The 4fδ level of LiH³⁺ at R = 2 bohr

An electron in ℝ³ has H = −½Δ − 3/r_A − 1/r_B in atomic units, with A and B fixed 2 apart. In ξ = (r_A+r_B)/2 and η = (r_B−r_A)/2, 4fδ has axial angular momentum m = 2, no node in ξ and one node in η. We enclose the 4fδ eigenvalue E.

Bounds are rounded outwards (lower ones down, upper ones up). Gaps and percentages come from the printed numbers, unless stated otherwise.

At R = 0 the level is the 4f state of charge 4, at −1/2. 3dδ and 4fδ never cross, so at large R they end at −1/2 (n = 3 on A) and −9/32 (n = 4 on A), 4fδ with parabolic numbers n₁ = 0, n₂ = 1. The united-atom series −1/2 estimates −0.5000, without proof.

With E = −(1/2)p², 2r_Ar_B(H−E) splits into
X = −∂(ξ²−1)∂ + 4/(ξ²−1) + p²(ξ²−1) − 8ξ on ξ > 1 and Y = −∂(1−η²)∂ + 4/(1−η²) + p²(1−η²) − 4η on |η| < 1.
Let α be X's lowest eigenvalue, and β Y's second. Both grow with p, and they cancel at the p of 4fδ. So any p and λ with α ≥ λ ≥ −β prove E ≥ −(1/2)p², and the reverse inequalities prove the reverse.

For a lower bound take p = 1 and λ = −12.65, and put ν = 8/2p = 4 and x = 2(ξ−1). Expand in Laguerre functions, f = x e^(−x/2) Σ cₖLₖ⁽²⁾(x), whose squared norms go as the binomials C(k+2,2). X is the diagonal 4(k+3/2) − ν(ν−1) − 8, plus D†D with D = x d/dx + x/2 − 3, minus 4/(x+4). D†D is a sum of squares that link neighbouring k. The last term is −1 plus more squares, since f²x/(x+4) is the minimum of (f−d)² + xd²/4 over a second series d with coefficients dₖ. Dropping the squares that reach k ≥ 3 can only lower X + 12.65. It leaves a diagonal tail ≥ 9.65 and this form, exact in the proof and rounded here:
−2.35c₀² + 4.95c₁² + 33.9c₂² + (2c₀ + 3c₁)² + 3(c₁ + 4c₂)² + (c₀ − d₀)² + 3(c₁ − d₁)² + 6(c₂ − d₂)² + 0.75(d₀ − d₁)² + 3(d₁ − d₂)².
Gaussian elimination, here and below on the exact form, gives the pivots 1.75 (d₀), 2.08 (c₀), 6.34 (d₁), 2.14 (c₁), 7.26 (d₂), 20.4 (c₂). Each negative one counts an eigenvalue under λ, and with no negative pivot, α ≥ −12.65.

On series Σ (2l+1)uₗPₗ⁽²⁾(η) of associated Legendre functions, Y − 12.65 has the form Σ C(l+2,4)[(2l+1)(l²+l−16.65)uₗ² + 4(l+3)(uₗ−uₗ₊₁)² + (l+3)(l+4)(uₗ−uₗ₊₂)²/(2l+3)]. Dropping the squares that reach l ≥ 7 leaves a tail ≥ 39.35 and this symmetric 5×5 band matrix:
l | diagonal | to l+1 | to l+2 | pivot
2 | −28.96 | −20 | −4.286 | −29.0
3 | 0.5833 | −120 | −23.33 | 14.4
4 | 1073 | −420 | −76.36 | 122
5 | 6703 | −1120 | – | 3613
6 | 24265 | – | – | 23592
With one negative pivot, β ≥ 12.65 and E ≥ −(1/2)(1)² ≥ −0.5000.

For an upper bound keep every square, but set the coefficients with k ≥ 3 or l ≥ 7 to zero, which can only raise α and β. At p = 0.995, λ = −12.7 and ν = 800/199, X + 12.7 gives
−2.471c₀² + 4.527c₁² + 32.93c₂² + (2.020c₀ + 3c₁)² + 3(1.020c₁ + 4c₂)² + 6(0.02010c₂)² + (c₀ − d₀)² + 3(c₁ − d₁)² + 6(c₂ − d₂)² + 0.7538(d₀ − d₁)² + 3.015(d₁ − d₂)² + 7.538d₂²,
which is about −4.0 at (d₀, c₀, d₁, c₁, d₂, c₂) = (7, 14, −1, −5, 0, 1), so α < −12.7. Y − 12.7 gives Σ C(l+2,4)[(2l+1)(l²+l−16.7)uₗ² + 4(l+3)(uₗ−uₗ₊₁)² + 0.990025(l+3)(l+4)(uₗ−uₗ₊₂)²/(2l+3)]:
l | diagonal | to l+1 | to l+2 | pivot
2 | −29.26 | −20 | −4.243 | −29.3
3 | −1.399 | −120 | −23.10 | 12.3
4 | 1065 | −420 | −75.60 | −51.4
5 | 6876 | −1120 | – | 14818
6 | 27154 | – | – | 27264
With 2 negative pivots, β < 12.7 and E < −0.4950.

Keeping N Laguerre and L Legendre terms, and tuning p, gives these bounds on E. The spreads are the distances between the two bounds on α, and on β, at the true p.
N | L | α spread | β spread | lower | upper | gap/(−E) | time
0 | 0 | – | – | −0.817 | none | – | 6 ms
2 | 3 | 0.3 | 0.8 | −0.532 | −0.492 | 8.0% | 10 ms
3 | 5 | 1×10⁻⁶ | 0.0006 | −0.497754 | −0.497733 | 0.0042% | 7 ms
3 | 7 | 1×10⁻⁶ | 5×10⁻⁸ | −0.497733405 | −0.497733370 | 7.0×10⁻⁶% | 6 ms
The first row, with no squares, solves 6p + 4/p − 16/p² = 1. With long cuts but one whole group of squares omitted, the bound is −0.673 without 4(1−η) (35% too low), −0.561 without D†D (13% too low), −0.523 without p²(1−η²) (5.1% too low) and −0.517 without the differences of the dₖ (3.9% too low). The estimate −0.5000 was 0.46% too low.

Uncertified, the eigenfunctions of X and Y for 4fδ have ⟨ξ⟩ = 3.695, ⟨ξ²⟩ = 15.29, ⟨η⟩ = 0.001 and ⟨η²⟩ = 0.320. So ⟨1/r_A⟩ = (3.695 + 0.001)/(15.29 − 0.320) = 0.247, ⟨1/r_B⟩ = (3.695 − 0.001)/(15.29 − 0.320) = 0.247. Their unrounded values give ⟨−½Δ⟩ = 0.490 and, by the virial theorem, dE/dR = 0.0040.

Changing B's charge at R = 2, cuts that reach a gap of 0.01% before rounding give:
Z_B | p | N | L | E
0 | 0.75 | 3 | 5 | [−0.28127, −0.28124]
0.25 | 0.81 | 3 | 5 | [−0.32969, −0.32966]
0.5 | 0.87 | 3 | 5 | [−0.38191, −0.38188]
0.75 | 0.94 | 3 | 5 | [−0.43794, −0.43791]
1 | 1.0 | 3 | 5 | [−0.49776, −0.49773]
1.25 | 1.1 | 3 | 5 | [−0.56134, −0.56131]
1.5 | 1.1 | 3 | 5 | [−0.62865, −0.62862]